Handy–Bessis bounds for the potential 0.25x⁶ + x³ on x > 0

A particle is held in x > 0 by a hard wall, where ψ = 0. It has H = ½p² + V, with V = 0.25x⁶ + x³ and ħ = m = 1. Bound the lowest level, E₀.

Bounds, including derived ones, are rounded outwards (lower ones down, upper ones up). Widths come from the printed numbers.

The lowest state has no node, so μₜ = ∫xᵗψ dx are the moments of a positive measure. For a test function h, (H − E)h = R with
  R = −0.5h″ + (0.25x⁶ + x³ − E)h.
At E = E₀, ∫Rψ dx = −σh(0), where σ = 0.5|ψ′| at x = 0. Taking h = xᵗ gives
  0.25μₜ₊₆ + μₜ₊₃ − Eμₜ − 0.5t(t − 1)μₜ₋₂ + σδₜ₀ = 0
With μ₀ = 1, in terms of E, μ₁, μ₂, μ₃, μ₄, μ₅ and μ₆,
  σ = E − μ₃ − 0.25μ₆
  μ₇ = 4Eμ₁ − 4μ₄
  μ₈ = 4 + 4Eμ₂ − 4μ₅
  μ₉ = 12μ₁ + 4Eμ₃ − 4μ₆

Their Hankel matrix must be positive, also when weighted by x. For instance,
  μ₅μ₇ − μ₆² = 4Eμ₁μ₅ − 4μ₄μ₅ − μ₆² ≥ 0
  μ₆μ₈ − μ₇² = 4μ₆ − 16E²μ₁² + 32Eμ₁μ₄ + 4Eμ₂μ₆ − 16μ₄² − 4μ₅μ₆ ≥ 0
Where that fails, some h has R > 0 and is not negative at a wall, which the integral above forbids at E₀. At E = 2,
  h = x⁴ − 10x² + 12.6x + 0.1
  h″ = 12x² − 20
  R = 0.25x¹⁰ − 2.5x⁸ + 4.15x⁷ + 0.025x⁶ − 10x⁵ + 10.6x⁴ + 0.1x³ + 14x² − 25.2x + 9.8
R is positive for x > 0, with minimum 0.11 at x ≈ 0.728. As h > 0 too, the local energy E + R/h exceeds E, and E₀ > 2 (Barta).
At E = 2.76,
  h = x⁶ − 19x⁴ + 40x³ − 9.5x² − 20.6x + 0.01
  h″ = 30x⁴ − 228x² + 240x − 19
  R = 0.25x¹² − 4.75x¹⁰ + 11x⁹ − 2.375x⁸ − 24.15x⁷ + 37.2425x⁶ − 9.5x⁵ + 16.84x⁴ − 110.39x³ + 140.22x² − 63.144x + 9.4724
R is positive for x > 0, with minimum 0.028 at x ≈ 0.387. Here h(0) = 0.01, and h changes sign at x ≈ 4.85×10⁻⁴ and 1.80. Kept only where h < 0, so that hR < 0, the test function is a trial state of energy below E, so E₀ < 2.76.
The table has the best bounds found as more moments are used, each with an exactly checked h. Diagonalization guides the search for E. The interval's width is relative to the first excitation energy, E₁ − E₀ ≈ 5.30.

moments up to | matrix size | E₀ | width | seconds
x⁶ | 4 | ≥ −0.1 | — | 0.02
x⁸ | 5 | ≥ −0.1 | — | 0.03
x¹⁰ | 6 | ≥ 2.21 | — | 0.03
x¹² | 7 | [2.33, 2.72] | 0.074 | 0.04
x¹⁴ | 8 | [2.590, 2.66] | 0.013 | 0.05
x¹⁶ | 9 | [2.594, 2.6034] | 0.0018 | 0.05
x²⁰ | 11 | [2.60171, 2.60205] | 6.4×10⁻⁵ | 0.09
x²⁴ | 13 | [2.601964, 2.6019753] | 2.1×10⁻⁶ | 0.1
x²⁸ | 15 | [2.60197057, 2.60197099] | 7.9×10⁻⁸ | 0.2

With moments up to x¹²: without the matrix weighted by x, only E₀ ≥ −0.2 is found. Any positive factor may multiply both the measure and the test function, which changes the recursion. With moments up to x¹², and factors scaled to the diagonalized state's size:

factor | E₀ | width
exp(−0.8x) | [2.40, 2.72] | 0.060
exp(−2x) | [2.53, 3.03] | 0.094
exp(−5x) | [2.32, 2.98] | 0.12
exp(−0.5x²) | [2.567, 2.69] | 0.023
exp(−x²) | [2.568, 2.649] | 0.015
exp(−3x²) | [−3.4, 3.4] | 1.3

With the factor exp(−x²),
  R = −0.5h″ + 2xh′ + (0.25x⁶ + x³ − 2x² + 1 − E)h
  0.25μₜ₊₆ + μₜ₊₃ − 2μₜ₊₂ + [(2t + 1) − E]μₜ − 0.5t(t − 1)μₜ₋₂ + σδₜ₀ = 0
At E = 2.55,
  h = x⁶ − 3.8x⁵ + 3x⁴ − 0.2x² + 7.4x + 0.01
  h′ = 6x⁵ − 19x⁴ + 12x³ − 0.4x + 7.4
  h″ = 30x⁴ − 76x³ + 36x² − 0.4
  R = 0.25x¹² − 0.95x¹¹ + 0.75x¹⁰ + x⁹ − 5.85x⁸ + 12.45x⁷ + 4.4525x⁶ − 32.31x⁵ + 12.15x⁴ + 23.21x³ − 18.51x² + 3.33x + 0.1845
R is positive for x > 0, with minimum 0.019 at x ≈ 0.491. Also h > 0, so E₀ > 2.55.
At E = 2.73,
  h = x⁴ − x³ − 0.2x² − 3.1x + 0.01
  h′ = 4x³ − 3x² − 0.4x − 3.1
  h″ = 12x² − 6x − 0.4
  R = 0.25x¹⁰ − 0.25x⁹ − 0.05x⁸ + 0.225x⁷ − 2.9975x⁶ + 1.8x⁵ + 3.57x⁴ + 1.94x³ − 6.474x² + 2.163x + 0.1827
R is positive for x > 0, with minimum 0.0088 at x ≈ 0.686. Here h(0) = 0.01, and h changes sign at x ≈ 0.00323 and 1.93, so E₀ < 2.73.

moments up to | E₀ with this factor | width | seconds
x⁶ | ≥ 0.2 | — | 0.02
x⁸ | ≥ 0.9 | — | 0.1
x¹⁰ | [2.25, 2.69] | 0.083 | 0.04
x¹² | [2.568, 2.649] | 0.015 | 0.04
x¹⁴ | [2.5981, 2.613] | 0.0028 | 0.05
x¹⁶ | [2.5998, 2.60232] | 4.8×10⁻⁴ | 0.06
x²⁰ | [2.601935, 2.602002] | 1.3×10⁻⁵ | 0.1
x²⁴ | [2.60197038, 2.6019726] | 4.2×10⁻⁷ | 0.2
x²⁸ | [2.60197070, 2.60197078] | 1.5×10⁻⁸ | 0.2

E₀ is concave in the coefficient of x⁶ in V, with slope ⟨x⁶⟩. The same method gives E₀ ≥ 2.5304623 at 0.18 and E₀ ≥ 2.6655771 at 0.32. The chords to E₀ ≤ 2.60197078 at 0.25 put ⟨x⁶⟩ in [0.90, 1.03], and diagonalization gives 0.96.

Let E* be the lowest level for V = 0.25x⁶ + 0.5x³. With test functions exp(−x²) h,
  R = −0.5h″ + 2xh′ + (0.25x⁶ + 0.5x³ − 2x² + 1 − E)h
  0.25μₜ₊₆ + 0.5μₜ₊₃ − 2μₜ₊₂ + [(2t + 1) − E]μₜ − 0.5t(t − 1)μₜ₋₂ + σδₜ₀ = 0
  σ = −1 + E + 2μ₂ − 0.5μ₃ − 0.25μ₆
  μ₇ = −12μ₁ + 4Eμ₁ + 8μ₃ − 2μ₄
  μ₈ = 4 − 20μ₂ + 4Eμ₂ + 8μ₄ − 2μ₅
At E = 2.15,
  h = x⁶ − 4.5x⁵ + 4x⁴ + 1.6x³ − x² + 9.3x + 0.03
  h′ = 6x⁵ − 22.5x⁴ + 16x³ + 4.8x² − 2x + 9.3
  h″ = 30x⁴ − 90x³ + 48x² + 9.6x − 2
  R = 0.25x¹² − 1.125x¹¹ + x¹⁰ + 0.9x⁹ − 4.5x⁸ + 13.325x⁷ + 3.6575x⁶ − 43.525x⁵ + 19.05x⁴ + 34.175x³ − 26.91x² + 3.105x + 0.9655
R is positive for x > 0, with minimum 0.035 at x ≈ 0.520. Also h > 0, so E* > 2.15.
At E = 2.5,
  h = x⁴ − 1.3x³ − 0.3x² − 2.6x + 0.01
  h′ = 4x³ − 3.9x² − 0.6x − 2.6
  h″ = 12x² − 7.8x − 0.6
  R = 0.25x¹⁰ − 0.325x⁹ − 0.075x⁸ − 0.15x⁷ − 2.6475x⁶ + 2.45x⁵ + 5.8x⁴ − 0.645x³ − 6.77x² + 2.6x + 0.285
R is positive for x > 0, with minimum 0.036 at x ≈ 0.688. Here h(0) = 0.01, and h changes sign at x ≈ 0.00384 and 2.06, so E* < 2.5.
Moments up to x²⁸ put E* in [2.24701072, 2.24701087], and E* − E₀ in [−0.35496006, −0.35495983].